Heat-bath dynamics of the Blume–Emery–Griffiths chain

Each site of an infinite chain has a spin +, 0 or −. A configuration's weight has a factor 4 for each bond ++ or −−. At rate 1 each site is redrawn given all the others. Bound the generator's gap Δ in equilibrium.

All bounds are rounded outwards (lower ones down, upper ones up). The percentage width comes from the printed bounds, as does the percentage after “at least”, which is rounded down.

Minus the generator is H = Σhᵢ, with projectors hᵢ = 1 − (conditional average over site i). In each context, with a dot for that site, the odds of +:0:− are
16:1:1 in +·+
4:1:1 in +·0 0·+
4:1:4 in +·− −·+
1:1:1 in 0·0
1:1:4 in 0·− −·0
1:1:16 in −·−

Path coupling gives Δ ≥ κ if a one-site difference between two copies always heals faster, by κ, than it spreads. The difference heals at rate 1, and spreads at the total variation by which it shifts a neighbour's law. When the site beyond is +, 0, −, that is:
difference | either side | worst total
+/0 | 2/9, 1/3, 5/18 | 2/3
+/− | 4/9, 1/2, 4/9 | 1
0/− | 5/18, 1/3, 2/9 | 2/3
So κ = 1 − 1 = 0, which fails.

H² is H plus anticommutators, and only nearby ones can be negative. They obey {hᵢ,hⱼ} ≥ −c(hᵢ + hⱼ), with c the largest canonical correlation below 1 between the two sites, given the rest. The leading cases, one for each nonzero value:
context | joint weights | c²
+··+ | [[64,4,4], [4,1,1], [4,1,4]] | 2916x² − 513x + 4 = 0, x = (19 + 3√33)/216
+··0 | [[16,4,4], [1,1,1], [1,1,4]] | 324x² − 72x + 1 = 0, x = (2 + √3)/18
+··− | [[16,4,16], [1,1,4], [1,1,16]] | 729x² − 135x + 1 = 0, x = (5 + √21)/54
0··0 | [[4,1,1], [1,1,1], [1,1,4]] | (36x − 1)(4x − 1) = 0, x = 1/4
So c ≤ 1/2: H² ≥ (1 − 2c)H just fails.

The transfer matrix on +, 0, − is [[4,1,1], [1,1,1], [1,1,4]]. From (x − 3)(x² − 6x + 3) = 0 its top eigenvalue is 3 + √6, with eigenvector (1, 0.4495, 1). Unrounded, these give P(++) = 0.3333, P(+0) = 0.0375, P(+−) = 0.0833, P(0+) = 0.0375, P(00) = 0.0168, P(0−) = 0.0375, P(−+) = 0.0833, P(−0) = 0.0375, P(−−) = 0.3333.

Upper bounds. A test function Σₓe^(ikx)uₓ gives Δ ≤ f/S, its Dirichlet form over its variance, per site. Below, [w] is 1 where the string w occurs and 0 elsewhere. For u = spin at k = 0, f sums probability × rate × |change|² over one direction of each move that contributes: +(0→+)+ 0.0153 × 8/9 × 1; +(0→+)0 0.00687 × 2/3 × 1; +(0→+)− 0.0153 × 4/9 × 1; +(−→+)+ 0.0153 × 8/9 × 4; +(−→+)0 0.00687 × 2/3 × 4; +(−→+)− 0.0612 × 4/9 × 4; +(−→0)+ 0.0153 × 1/18 × 1; +(−→0)0 0.00687 × 1/6 × 1; +(−→0)− 0.0612 × 1/9 × 1; 0(0→+)+ 0.00687 × 2/3 × 1; 0(0→+)0 0.00309 × 1/3 × 1; 0(0→+)− 0.00687 × 1/6 × 1; 0(−→+)+ 0.00687 × 2/3 × 4; 0(−→+)0 0.00309 × 1/3 × 4; 0(−→+)− 0.0275 × 1/6 × 4; 0(−→0)+ 0.00687 × 1/6 × 1; 0(−→0)0 0.00309 × 1/3 × 1; 0(−→0)− 0.0275 × 1/6 × 1; −(0→+)+ 0.0153 × 4/9 × 1; −(0→+)0 0.00687 × 1/6 × 1; −(0→+)− 0.0153 × 1/18 × 1; −(−→+)+ 0.0612 × 4/9 × 4; −(−→+)0 0.0275 × 1/6 × 4; −(−→+)− 0.245 × 1/18 × 4; −(−→0)+ 0.0612 × 1/9 × 1; −(−→0)0 0.0275 × 1/6 × 1; −(−→0)− 0.245 × 1/18 × 1. S is the Fourier sum of the covariances at all distances, and both come from unrounded values. The best few distinct bounds from each length of string, with k the best multiple of π/2 or π/3 for each u:
u | mean | covariance at distance 0, 1, … | k | S | f | Δ ≤
spin | 0 | 0.908, 0.500, 0.275 | 0 | 3.13 | 0.485 | 0.155
[+] | 0.454 | 0.248, 0.127, 0.0690 | 0 | 0.809 | 0.141 | 0.175
[0] | 0.0918 | 0.0833, 0.00842, 0.000850 | 0 | 0.102 | 0.0810 | 0.795
[+] − [0] | 0.362 | 0.415, 0.144, 0.0707 | 0 | 1.013 | 0.3035 | 0.300
[++] | 0.333 | 0.222, 0.134, 0.0685 | 0 | 0.792 | 0.195 | 0.247
[+−] | 0.0833 | 0.0764, −0.00694, −0.00414 | π/3 | 0.0780 | 0.0811 | 1.04
[+++] | 0.245 | 0.185, 0.120, 0.0720 | 0 | 0.7310 | 0.2395 | 0.328
[++−] | 0.0612 | 0.0574, −0.00374, −0.00374 | π/3 | 0.0617 | 0.0685 | 1.12
Optimizing u on 2, 3, 4, 5 sites (6, 18, 54, 162 parameters, 0.1 s) gives Δ ≤ 0.1547, 0.1544, 0.1544, 0.1544 at k = 0.

Lower bounds. Let εₘ be the least nonzero level of m consecutive terms with the worst fixed boundary. Terms more than 1 apart commute, so their products are ≥ 0, and ‖h‖ ≤ 1. Squaring the block and adding its translates, as Knabe did, then gives Δ ≥ (mεₘ − 1)/(m − 1). Gosset and Mozgunov's weights j(m + 1 − j) on the terms give (35/32)(ε₅ − 1/7) at m = 5. A semidefinite program also finds a γ for which H² − γH splits into positive m-term pieces and positive distant products, so Δ ≥ γ.
m | largest matrix | εₘ ≥ | that boundary | Knabe | Gosset–Mozgunov | unknowns in the program | γ | seconds
2 | 9 | 1/2 | 0…0 | none | none | 27 | 0.1447 | 0.03
3 | 27 | 0.3442 | 0…0 | 0.0163 | 0.0613 | 324 | 0.1515 | 0.09
4 | 81 | 0.2767 | 0…0 | 0.0356 | 0.0913 | – | not run | 0.02
5 | 243 | 0.2408 | 0…0 | 0.051 | 0.107 | – | not run | 0.2

So 0.1515 ≤ Δ ≤ 0.1544, a width of 1.9% of the upper bound. The level ε₅ exceeds Δ by at least 55%.